Free energy of equilibrium polymers with rings on the square lattice

Each edge of the infinite square lattice is empty (0) or carries a bond (1). A vertex has Boltzmann weight 3 with no bond or one bond; 1 with two bonds in line; 2 with two bonds at a right angle; and is otherwise forbidden. Bound κ = lim Z^(1/N), where Z sums these weights on a rectangle of N vertices, with the outgoing edges free. The free energy per vertex is −kT ln κ.

Bounds are rounded outwards (lower ones down, upper ones up), and the gaps between them come from the printed numbers.

Let λₙ and μₙ be the growth factors of Z per row on an open strip and on a cylinder, with rows of n vertices. Building Z column by column instead uses a matrix S that is symmetric, because the weights are mirror symmetric. Rayleigh's principle for S, with half of a strip as trial vector, gives κ^(n−m) ≥ λₙ/λₘ for even m < n, and tr Sⁿ gives κⁿ ≤ μₙ for even n (Calkin–Wilf).

Each growth factor is the top eigenvalue of a transfer matrix T, in which a row stands for the n edges that lead to the next. Rows equivalent under spatial symmetry form one class. Entry (i, j) sums the weights of all rows of class j that can follow one of class i. Rows that are forbidden, or that nothing can follow, are left out.

With no vertices a row is one free edge, so λ₀ = 2.
Strip of 1, on 0, 1: T = [10 7; 7 1], so λ₁ = (11 + √277)/2 ≈ 13.822.
Strip of 2, on 00, 01, 11: T = [52 76 29; 38 35 5; 29 10 1] has the characteristic factor x³ − 88x² − 1872x + 11063, so λ₂ ≈ 104.85.
Cylinder of 2, joined both ways round, on 00, 01, 11: T = [28 42 17; 21 20 3; 17 6 1] has the characteristic factor x³ − 49x² − 581x + 2322, so μ₂ ≈ 58.285.
Strip of 3, on 000, 001, 010, 011, 101, 111: T = [268 388 204 308 139 115; 194 169 154 141 21 19; 204 308 36 60 115 25; 154 141 30 31 19 5; 139 42 115 38 3 3; 115 38 25 10 3 1] maps (35, 20, 21, 12, 11, 7) to (27454, 15460, 16216, 9456, 8630, 5470), so 16216/21 ≤ λ₃ ≤ 9456/12. Numerically, λ₃ ≈ 779.80.
Cylinder of 3, on 000, 001, 011, 111: T = [136 306 237 63; 102 176 93 13; 79 93 29 3; 63 39 9 1] maps (51, 30, 18, 11) to (21075, 12299, 7374, 4556), so 7374/18 ≤ μ₃ ≤ 4556/11. Numerically, μ₃ ≈ 411.34.
Strip of 4, on 0000, 0001, 0010, 0011, 0101, 0110, 0111, 1001, 1011, 1111: T = [1384 2008 2088 1580 1500 820 1228 730 1138 461; 1004 886 1540 703 683 614 563 114 184 77; 1044 1540 1000 764 740 156 244 569 566 95; 790 703 764 491 207 130 121 97 98 19; 750 683 740 207 479 114 113 87 92 15; 820 1228 312 260 228 36 60 461 190 25; 614 563 244 121 113 30 31 77 34 5; 730 228 1138 194 174 461 154 18 30 13; 569 184 566 98 92 95 34 15 16 3; 461 154 190 38 30 25 10 13 6 1] maps (57, 32, 33, 20, 19, 20, 12, 18, 11, 7) to (332169, 187088, 194309, 113500, 108586, 117867, 68400, 105459, 63482, 39732), so 113500/20 ≤ λ₄ ≤ 117867/20. Numerically, λ₄ ≈ 5823.0.
Cylinder of 4, on 0000, 0001, 0011, 0101, 0111, 1111: T = [712 2136 1672 786 1284 257; 534 1319 798 384 438 51; 418 798 409 114 132 13; 393 768 228 266 120 9; 321 438 132 60 38 3; 257 204 52 18 12 1] maps (53, 31, 19, 18, 11, 7) to (165791, 96440, 58258, 55140, 34618, 21396), so 21396/7 ≤ μ₄ ≤ 34618/11. Numerically, μ₄ ≈ 3107.7.

Each eigenvalue lies between a Rayleigh quotient and the largest ratio (Tv)ᵢ/vᵢ of a positive vector (Collatz–Wielandt), and what follows uses those enclosures unrounded, or the exact values. The table skips some odd n, takes the best m, and gives the least gap so far in ln κ over the estimated entropy, Δ ≈ 1.05 per vertex.
n | m | κ ≥ | κ ≤ | gap/Δ | time
1 | 0 | 6.9108 | – | – | <0.01 s
2 | 0 | 7.2404 | 7.6345 | 5.0% | <0.01 s
3 | 2 | 7.4374 | – | 2.5% | <0.01 s
4 | 2 | 7.4523 | 7.4664 | 0.18% | <0.01 s
5 | 4 | 7.4612 | – | 0.066% | <0.01 s
6 | 4 | 7.46184 | 7.46239 | 0.0070% | <0.01 s
8 | 6 | 7.462242 | 7.462265 | 0.00029% | <0.01 s
10 | 8 | 7.46225881 | 7.46225973 | 1.2×10⁻⁵% | 0.01 s
12 | 10 | 7.462259515 | 7.462259554 | 5.0×10⁻⁷% | 0.04 s

Parity matters here: λ₂/λ₁ = 7.586 exceeds κ and μ₃^(1/3) = 7.437 is below κ. The trial vector may also weight the states 0, 1 along each side of the strip: (5, 3) lifts √(λ₂/λ₀) from 7.24044 to 7.46192, and (5, 3) lifts √(λ₄/λ₂) from 7.4523807 to 7.4622532.

Altogether 2.0098582524 ≤ ln κ ≤ 2.0098582577. With all weights raised to the powers 1 ∓ 0.0002, μ₁₂ gives κ ≤ 7.460829080 and κ ≤ 7.463690330. As ln κ is convex in that power, chords to κ ≥ 7.462259515 bound its slope, the mean log weight per vertex: 0.958538 ≤ ⟨ln w⟩ ≤ 0.958610. So the entropy has 1.051248 ≤ ln κ − ⟨ln w⟩ ≤ 1.051321.